Moment bounds for a square of two-orbital ions with five electrons

The cluster has eight orbitals and five electrons, with model parameters in eV:
- ions A, B, C and D: orbitals a and b at ε = 0, with a raised by 1; U = 4, J = 0.8
Each atom has Σ εᵢnᵢ + U Σ nᵢ↑nᵢ↓, plus Kanamori's (U − 5J/2)nᵢnⱼ − 2J Sᵢ·Sⱼ + J(c†ᵢ↑c†ᵢ↓cⱼ↓cⱼ↑ + h.c.) for each pair of its orbitals. The hopping −t Σσ (c†ᵢσ cⱼσ + h.c.) has t = 0.2 for A(a)–B(a), B(a)–C(a), C(a)–D(a) and A(a)–D(a).

E(S) is this finite model's lowest energy with total spin S, measured from 2.6 eV, the rounded minimum without hopping. Do high-degree operators on single atoms or bilinears between atoms give the better lower bound?

Bounds are rounded outwards (lower ones down, upper ones up, after a tiny safety margin that can shift even round values). Gaps and percentages come from the printed numbers, and those marked ≤ are rounded up.

Writing n(s) for n electrons with spin s, the interacting atoms have these lowest energies at and near their fillings:
- A, B, C and D: 0(0) at 0; 1(1/2) at 0; 2(0) at 3.719; 2(1) at 2.6; 3(1/2) at 9

Without hopping, a lowest state has 1(1/2) on A, 1(1/2) on B, 1(1/2) on C and 2(1) on D, at 2.6. With it, numerical eigenvectors give E(1/2) ≤ −0.31651, E(3/2) ≤ −0.35678 and E(5/2) ≤ −0.39999. For certified lower bounds we minimize ⟨H⟩ over symmetric moments that make ⟨X†Y⟩ positive semidefinite for X and Y in one list for the whole cluster, in a state annihilated by Σnᵢ − 5, by the total Sᶻ − S and S⁺, and by operators that lead to an impossible sector. The list always has 1, c, c† and the bilinears within each atom.

One route adds the bilinears between atoms, which gives the D, Q and G conditions. The other makes each interacting atom's density matrix positive, and adds the spin-½ parts of its cubic operators c†cc and quintic ones c†c†ccc, with adjoints, in which just one orbital, a hopping one, appears an odd number of times. For example, with A's orbitals numbered in order, the commutator of c₁↑ with that atom's energy is c₁↑ + 4n₁↓c₁↑ + 1.6n₂↑c₁↑ + 2.4n₂↓c₁↑ − 0.8S⁻₂c₁↓ + 0.8c†₁↓c₂↓c₂↑. Spin dressing adds Sᶻc↑ + S⁻c↓, with an ion's spin and another atom's hopping electron.

constraints | moments for each S | seconds | E(1/2) ≥ | E(3/2) ≥ | E(5/2) ≥ | gap/|E(3/2)|
atomic density matrices | 53, 53, 53 | 0.2 | −0.4001 | −0.4001 | −0.40001 | 12%
those + cubic | 109, 109, 109 | 0.3 | −0.4001 | −0.4001 | −0.40001 | 12%
those + cubic + quintic | 229, 229, 229 | 0.9 | −0.4001 | −0.4001 | −0.40001 | 12%
DQG | 101, 101, 101 | 0.6 | −0.3900 | −0.3908 | −0.40001 | 9.5%
DQG + atomic density matrices | 106, 106, 106 | 0.6 | −0.31652 | −0.35679 | −0.40001 | ≤0.01%
both routes | 266, 266, 266 | 1.9 | −0.31652 | −0.35679 | −0.40001 | ≤0.01%
both + spin dressing | 370, 370, 370 | 3.5 | −0.31652 | −0.35679 | −0.40001 | ≤0.01%

For the quartet, which hopping takes down to −0.357 eV, the atomic route leaves 1.3 times the gap that DQG does. The trial states put the quartet 43.21 meV above the sextet, and the table proves at least 43.2 meV. These are some uncertified optimal moments for S = 3/2, each rounded on its own, where a hop is Σσ (c†c + h.c.).

mean of | first row | with cubic | DQG | last row | trial state, symmetrized
electrons in A(a) | 0.250 | 0.250 | 0.268 | 0.250 | 0.250
electrons in A(b) | 1.000 | 1.000 | 0.982 | 1.000 | 1.000
spin squared on A | 1.062 | 1.062 | 1.048 | 1.060 | 1.060
hop A(a)–B(a) | 0.500 | 0.500 | 0.358 | 0.457 | 0.457
spin product of A and B | −0.042 | −0.042 | 0.013 | 0.061 | 0.061

Scaling every hopping changes the comparison as follows, leaving out S = 5/2 (within 1 meV throughout).

S | factor | E(S) ≤ | with cubic | gap | DQG | gap
1/2 | 0.25 | −0.0761 | −0.1001 | 32% | −0.259 | 240%
1/2 | 0.5 | −0.1544 | −0.2001 | 30% | −0.284 | 84%
1/2 | 2 | −0.6583 | −0.801 | 22% | −0.6943 | 5.5%
1/2 | 4 | −1.3856 | −1.722 | 24% | −1.4843 | 7.1%
3/2 | 0.25 | −0.0873 | −0.1001 | 15% | −0.256 | 193%
3/2 | 0.5 | −0.1760 | −0.2001 | 14% | −0.279 | 59%
3/2 | 2 | −0.7280 | −0.8001 | 9.9% | −0.7346 | 0.91%
3/2 | 4 | −1.4929 | −1.719 | 15% | −1.5008 | 0.53%